Certifying the spin gap of a 12-site piece of the triangular lattice in the attractive Hubbard model

The sites, with one orbital each, lie on a triangular grid:

   1
 2   3   4       5
       6   7   8   9
    10  11  12

The 19 nearest-neighbour bonds are 1–2–3–4, 6–7–8–9, 10–11–12, 1–3, 3–6, 4–6, 4–7, 5–8, 5–9, 6–10, 6–11, 7–11, 7–12 and 8–12. The Hamiltonian is H = −Σ tᵢⱼhᵢⱼ + U Σ nᵢ↑nᵢ↓, where hᵢⱼ = Σσ (c†ᵢσ cⱼσ + h.c.) hops along a bond. The hopping tᵢⱼ is 0.5 on 5–8 and 8–9, and 1 on the other bonds, with U = −2.

For 10 electrons in this finite lattice model, E(S) is the lowest energy with total spin S. Which spin lies lowest, and by how much?

Bounds are rounded outwards (lower ones down, upper ones up). Gaps and percentages come from the rounded numbers.

The one-electron levels are −3.663, −2.232, −1.518, −0.859, −0.702, 0.706, 1 (three times), 1.322, 1.831 and 2.114, so 10 free electrons close a shell below a gap of 1.408. Site by site, the frontier orbitals are (0.29, 0.29, −0.09, −0.58, 0.10, −0.06, −0.26, −0.06, 0.10, 0.48, 0.40, 0.12) at −0.702 and (0.03, 0.03, −0.05, 0.07, 0.19, −0.09, 0.10, −0.66, 0.19, −0.49, 0.44, 0.18) at 0.706. Lieb's theorem for attraction gives a singlet ground state, but not the size of the gap. The table has the first four of the six possible spins.

S | multiplets | free electrons | E(S) ≤ (Lanczos vector)
0 | 169,884 | −17.95 | −22.893
1 | 283,140 | −16.54 | −21.208
2 | 141,570 | −14.68 | −18.682
3 | 30,030 | −12.16 | −15.189

The trial states suggest Δ = E(1) − E(0) ≈ 1.685, but a positive lower bound on Δ needs a lower bound on E(1) above −22.893. We minimize ⟨H⟩ over moments for which ⟨A†B⟩ is a positive semidefinite matrix, and verify the dual solution in interval arithmetic. The sector enters as ⟨A†Z⟩ = 0 for Z = Σnᵢ − 10 and the total Sᶻ − S and S⁺, which annihilate a multiplet's top state. Moments are averaged over the four permutations of the sites that preserve H. Rung 0 draws A and B from 1, cᵢσ, nᵢ, nᵢ↑nᵢ↓, cᵢ↑cᵢ↓ and the spins Sᵢ, and each later rung adds a family, all together with adjoints, spin-rotated images and i ↔ j.

rung | added | moments | seconds | E(0) ≥ | E(1) ≥ | Δ ≥ | Δ ≤
0 | – | 347 and 635 | 0.4 | −27.946 | −24.538 | −1.645 | 6.738
1 | nᵢ↓cᵢ↑ on the 12 sites | 486 and 913 | 0.7 | −23.208 | −21.995 | 0.898 | 2.000
2 | c†ⱼ↓cᵢ↑cᵢ↓ on the 19 bonds | 1419 and 2777 | 10 | −23.154 | −21.682 | 1.211 | 1.946

Rung 1 is the first to prove Δ > 0, and the last bracket is 44% as wide as the expected gap. For the other spins, rung 0 without the condition on S⁺ gives E(S) ≥ −20.680 for all S ≥ 2. So the ground state is a singlet, and these bounds put every other spin at least 1.211 higher. The differences of each rung's two lower bounds, 1.213 and 1.472 from rung 1 on, are only estimates. At rung 1, a rotation-invariant mixture with only ⟨S²⟩ ≥ 2 has 486 moments and gives E(1) ≥ −23.208, a loss of 1.213. Keeping Sᶻ = 1 but dropping the condition on S⁺ gives −21.995, with no loss at these digits.

Some uncertified moments at rung 2, beside the symmetry-averaged trial states', are:

moment | S = 0, optimum | S = 0, trial | S = 1, optimum | S = 1, trial
⟨Sᶻ₁⟩ | 0.000 | 0.000 | 0.063 | 0.068
⟨Sᶻ₃⟩ | 0.000 | 0.000 | 0.045 | 0.027
⟨Sᶻ₄⟩ | 0.000 | 0.000 | 0.110 | 0.144
⟨Sᶻ₅⟩ | 0.000 | 0.000 | 0.085 | 0.026
⟨Sᶻ₆⟩ | 0.000 | 0.000 | 0.058 | 0.053
⟨Sᶻ₇⟩ | 0.000 | 0.000 | 0.060 | 0.045
⟨Sᶻ₈⟩ | 0.000 | 0.000 | 0.128 | 0.183
⟨Sᶻ₁₀⟩ | 0.000 | 0.000 | 0.116 | 0.142
⟨h₁₂⟩ | 1.430 | 1.470 | 1.248 | 1.196
⟨h₁₃⟩ | 1.009 | 1.006 | 0.975 | 1.049
⟨h₃₄⟩ | 0.920 | 0.930 | 0.887 | 0.872
⟨h₃₆⟩ | 0.660 | 0.649 | 0.696 | 0.668
⟨h₄₆⟩ | 1.024 | 1.061 | 0.890 | 0.851
⟨h₄₇⟩ | 0.848 | 0.862 | 0.768 | 0.699
⟨h₅₈⟩ | 0.597 | 0.555 | 0.580 | 0.392
⟨h₅₉⟩ | 1.661 | 1.701 | 1.440 | 1.688
electrons per orbital at −0.859 | 1.848 | 1.913 | 1.562 | 1.752
electrons per orbital at −0.702 | 1.811 | 1.925 | 1.407 | 1.168
electrons per orbital at 0.706 | 0.134 | 0.054 | 0.599 | 0.980
electrons per orbital at 1.000 | 0.073 | 0.053 | 0.153 | 0.049

For other values of U the first rungs give these lower bounds on Δ.

U | E(0) ≤ | E(1) ≤ | difference | rung 1 | rung 2
−8 | −45.375 | −40.709 | 4.666 | 2.511 | 3.197
1 | −16.013 | −14.751 | 1.262 | 0.970 | 1.099
2 | −14.415 | −13.312 | 1.103 | 0.423 | 0.646
4 | −12.078 | −11.269 | 0.809 | −0.385 | −0.130
8 | −9.609 | −9.125 | 0.484 | −1.034 | −0.840
16 | −7.801 | −7.517 | 0.284 | −1.257 | −1.141